Quantum Max Cut on a graph with 14 vertices and 25 edges, with weights

On 14 qubits, hᵢⱼ = (1 − SWAPᵢⱼ)/2 projects on a singlet. Bound the top eigenvalue λ of Σ w hᵢⱼ over the 25 edges:
w = 3 on 3–11, 6–7, 8–9
w = 2 on 2–3, 2–7, 3–4, 4–7, 9–10, 9–12, 10–11, 11–12
w = 1 on 1–2, 1–5, 1–8, 2–5, 4–5, 5–6, 6–9, 6–13, 7–8, 8–14, 10–14, 12–13, 12–14, 13–14

Bounds are rounded outwards (lower ones down, upper ones up). Percentages come from the printed bounds, and the share of λ that the matching achieves is rounded down.

Any state's score bounds λ from below. A maximum cut, {1,2,4,6,9,11,14} | {3,5,7,8,10,12,13}, misses 1–2, 6–9, 7–8, 12–13, and scores 35/2 as a product state. Singlets on the matching 1–2, 3–11, 4–5, 6–7, 8–9, 10–14, 12–13 leave 1/4 on the other edges, and score 13 + 26/4 = 19.5.

From above, a star of d edges has Σh ≤ (d+1)/2, so the positive parts of 2⟨h⟩ − 1 form a fractional matching. Its dual, yᵢ + yⱼ ≥ w with y = 5/2 on {9}, 3/2 on {3,6,7,11} and 1/2 on {1,2,4,5,8,10,12,13,14}, gives λ ≤ (39 + 13)/2 = 26.

Squares of Hermitian operators are nonnegative, and expand by h² = h and {hᵢⱼ, hᵢₖ} = (hᵢⱼ + hᵢₖ − hⱼₖ)/2. Images are under (1 13)(2 12)(3 11)(4 10)(5 14)(6 8)(7 9).
  (6 − 3(h₁,₂ + h₂,₃ + h₂,₇) − h₂,₅)² = 36 − 16.5(h₁,₂ + h₂,₃ + h₂,₇) − 6.5h₂,₅ − 4.5(h₁,₃ + h₁,₇ + h₃,₇) − 1.5(h₁,₅ + h₃,₅ + h₅,₇), weight 2, 2 images
  (7 − 4h₂,₃ − 3(h₃,₄ + h₃,₁₁))² = 49 − 28h₂,₃ − 22.5(h₃,₄ + h₃,₁₁) − 6(h₂,₄ + h₂,₁₁) − 4.5h₄,₁₁, weight 16, 2 images
  (5 − 2(h₃,₄ + h₄,₇) − 3h₄,₅)² = 25 − 11(h₃,₄ + h₄,₇) − 15h₄,₅ − 3(h₃,₅ + h₅,₇) − 2h₃,₇, weight 11, 2 images
  (5 − 2(h₁,₅ + h₅,₆) − h₂,₅ − 3h₄,₅)² = 25 − 10(h₁,₅ + h₅,₆) − 5.5h₂,₅ − 13.5h₄,₅ − (h₁,₂ + h₂,₆) − 3(h₁,₄ + h₄,₆) − 2h₁,₆ − 1.5h₂,₄, weight 4, 2 images
  (8 − 4(h₂,₇ + h₆,₇) − 3h₄,₇ − h₇,₈)² = 64 − 32(h₂,₇ + h₆,₇) − 25.5h₄,₇ − 9.5h₇,₈ − 6(h₂,₄ + h₄,₆) − 8h₂,₆ − 2(h₂,₈ + h₆,₈) − 1.5h₄,₈, weight 14, 2 images
  (5 − 2(h₁,₈ + h₈,₁₄) − h₇,₈ − 3h₈,₉)² = 25 − 10(h₁,₈ + h₈,₁₄) − 5.5h₇,₈ − 13.5h₈,₉ − (h₁,₇ + h₇,₁₄) − 3(h₁,₉ + h₉,₁₄) − 2h₁,₁₄ − 1.5h₇,₉, weight 11, 2 images
  (6 − 3(h₁,₈ + h₈,₉) − h₇,₈ − 2h₈,₁₄)² = 36 − 18(h₁,₈ + h₈,₉) − 7h₇,₈ − 13h₈,₁₄ − 1.5(h₁,₇ + h₇,₉) − 4.5h₁,₉ − 3(h₁,₁₄ + h₉,₁₄) − h₇,₁₄, weight 7, 2 images
  (3 − 2(h₁,₂ + h₁,₅ + h₂,₅))² = 9 − 6(h₁,₂ + h₁,₅ + h₂,₅), weight 34, 2 images
The weighted sum is ≥ 0, with constant 2×2×36 + 2×16×49 + 2×11×25 + 2×4×25 + 2×14×64 + 2×11×25 + 2×7×36 + 2×34×9 = 5920. Dropping non-edges, each coefficient of −h should reach 241w:
  1–2, 12–13: 2×16.5 + 4×1 + 34×6 = 241
  1–5, 13–14: 2×1.5 + 4×10 + 34×6 = 247
  1–8, 6–13: 11×10 + 7×18 = 236, short by 5 each
  2–3, 11–12: 2×16.5 + 16×28 = 481, short by 1 each
  2–5, 12–14: 2×6.5 + 4×5.5 + 34×6 = 239, short by 2 each
  2–7, 9–12: 2×16.5 + 14×32 = 481, short by 1 each
  3–4, 10–11: 16×22.5 + 11×11 = 481, short by 1 each
  3–11: 2×16×22.5 = 720, short by 3
  4–5, 10–14: 11×15 + 4×13.5 = 219, short by 22 each
  4–7, 9–10: 11×11 + 14×25.5 = 478, short by 4 each
  5–6, 8–14: 4×10 + 11×10 + 7×13 = 241
  6–7, 8–9: 14×32 + 11×13.5 + 7×18 = 722.5, short by 0.5 each
  6–9, 7–8: 14×9.5 + 11×5.5 + 7×7 = 242.5
Since h ≤ 1, λ ≤ (5920 + 76)/241 < 24.8797.

Diagonalization certifies 22.9646 ≤ λ ≤ 22.9647. Measured from the lower end, the stars are 13% off and these squares 8.3%. At level k of a hierarchy, a semidefinite program finds the best sum of squares of degree-k polynomials in Paulis or swaps:
  Pauli level 1 (49 moments): λ ≤ 34.1541, 49% off
  swap level 1 (1582 moments, 1 s): λ ≤ 23.4434, 2.1% off
  Pauli level 2 (1582 moments, 2 s): λ ≤ 23.1632, 0.86% off

Uncertified ⟨h⟩ at swap level 1 (in brackets, the top eigenstate), for one edge of each symmetry class: 0.40 (0.13) on 1–2, 0.43 (0.60) on 1–5, 0.63 (0.59) on 1–8, 0.66 (0.68) on 2–3, 0.55 (0.58) on 2–5, 0.62 (0.61) on 2–7, 0.64 (0.67) on 3–4, 0.62 (0.56) on 3–11, 0.69 (0.59) on 4–5, 0.60 (0.60) on 4–7, 0.56 (0.57) on 5–6, 0.72 (0.73) on 6–7, 0.36 (0.26) on 6–9. The relaxation puts 24.057 on the 78 pairs within {1…12,14}, where a total spin ≥ 1/2 allows (13 − 1)(13 + 3)/8 = 24. That constraint with its symmetry images gives 23.4390, closing 1% of the gap.

By the printed squares alone, the matching achieves 19.5/24.8797 ≥ 78.3% of λ.